Two strictly correlated electrons in a row of two model atoms

On a continuous line, the density ρ is a sum of normalized peaks, with weights 1 for exp(−2|x|) and 1 for exp(−1.5|x − 3|). Pairs at distance d repel with w = 1/d − 1/√(d² + 16). V is the least mean repulsion of any plan, a joint distribution of the two positions with density ρ.

Bounds on the repulsion are rounded outwards (lower ones down, upper ones up). Gaps come from the printed numbers.

Let N(x) be the mean number to the left of x. For falling, convex w, Seidl's plan is optimal (Colombo, De Pascale and Di Marino): draw t uniformly from (0, 1), and put the electrons where N(x) = t and t + 1. It keeps the count in every interval as steady as whole numbers allow. Here the electrons' territories meet at x = 1.29.

To bound its energy, cut t into K equal slices. Since w is convex, a pair's mean repulsion in a slice is at least w at its mean distance (Jensen), and at most the chord of w there, drawn across all distances that the positions' ranges allow (w at the least, if they are unbounded). For K = 5, with the chords from unrounded positions:
t | ranges of the positions | mean positions | repulsion ≥ | ≤
0 to 0.2 | −∞ to −0.47, 1.29 to 2.40 | −0.967, 1.935 | 0.142 | 0.343
0.2 to 0.4 | −0.47 to −0.12, 2.40 to 2.85 | −0.27, 2.65 | 0.140 | 0.147
0.4 to 0.6 | −0.12 to 0.10, 2.85 to 3.15 | −0.01, 3.00 | 0.132 | 0.136
0.6 to 0.8 | 0.10 to 0.43, 3.15 to 3.61 | 0.25, 3.35 | 0.124 | 0.130
0.8 to 1 | 0.43 to 1.29, 3.61 to ∞ | 0.771, 4.278 | 0.097 | 0.214

Averaging over the slices, with the last upper bound standing for V in gap/V:
K | V ≥ | V ≤ | gap/V | time
1 | 0.125 | no bound | – | <0.01 s
2 | 0.126 | 0.445 | 248% | <0.01 s
5 | 0.1270 | 0.1940 | 52% | 0.01 s
20 | 0.1280 | 0.1348 | 5.3% | 0.04 s
100 | 0.12834 | 0.12892 | 0.45% | 0.2 s
500 | 0.128394 | 0.128453 | 0.046% | 1 s

The dual certificate is the Kantorovich potential u, whose slope at x is the leftward force from the other electron when one is at x. With u(−∞) = 0, uncertified and from unrounded positions:
x | ρ | N(x) | the other | u′ | u
−1.5 | 0.051 | 0.025 | 1.5 | 0.088 | 0.148
−1 | 0.14 | 0.069 | 1.8 | 0.104 | 0.197
−0.5 | 0.37 | 0.187 | 2.4 | 0.098 | 0.248
0 | 1.0 | 0.506 | 3.0 | 0.086 | 0.294
0.5 | 0.39 | 0.828 | 3.7 | 0.073 | 0.334
1 | 0.17 | 0.957 | 4.6 | 0.052 | 0.366
1.5 | 0.13 | 1.028 | −1.5 | −0.090 | 0.362
2 | 0.19 | 1.102 | −0.8 | −0.103 | 0.312
2.5 | 0.36 | 1.233 | −0.4 | −0.096 | 0.262
3 | 0.75 | 1.499 | 0.0 | −0.087 | 0.216
3.5 | 0.36 | 1.763 | 0.4 | −0.077 | 0.175
4 | 0.17 | 1.888 | 0.7 | −0.067 | 0.139
4.5 | 0.079 | 1.947 | 0.9 | −0.056 | 0.108
5 | 0.037 | 1.975 | 1.1 | −0.044 | 0.083
5.5 | 0.018 | 1.988 | 1.2 | −0.033 | 0.064

Moving the peaks, with their shapes fixed (K = 200):
centres | V ≥ | V ≤
0, 1.5 | 0.34104 | 0.34140
0, 2.25 | 0.20604 | 0.20632
0, 4.5 | 0.05597 | 0.05612
0, 6 | 0.02808 | 0.02820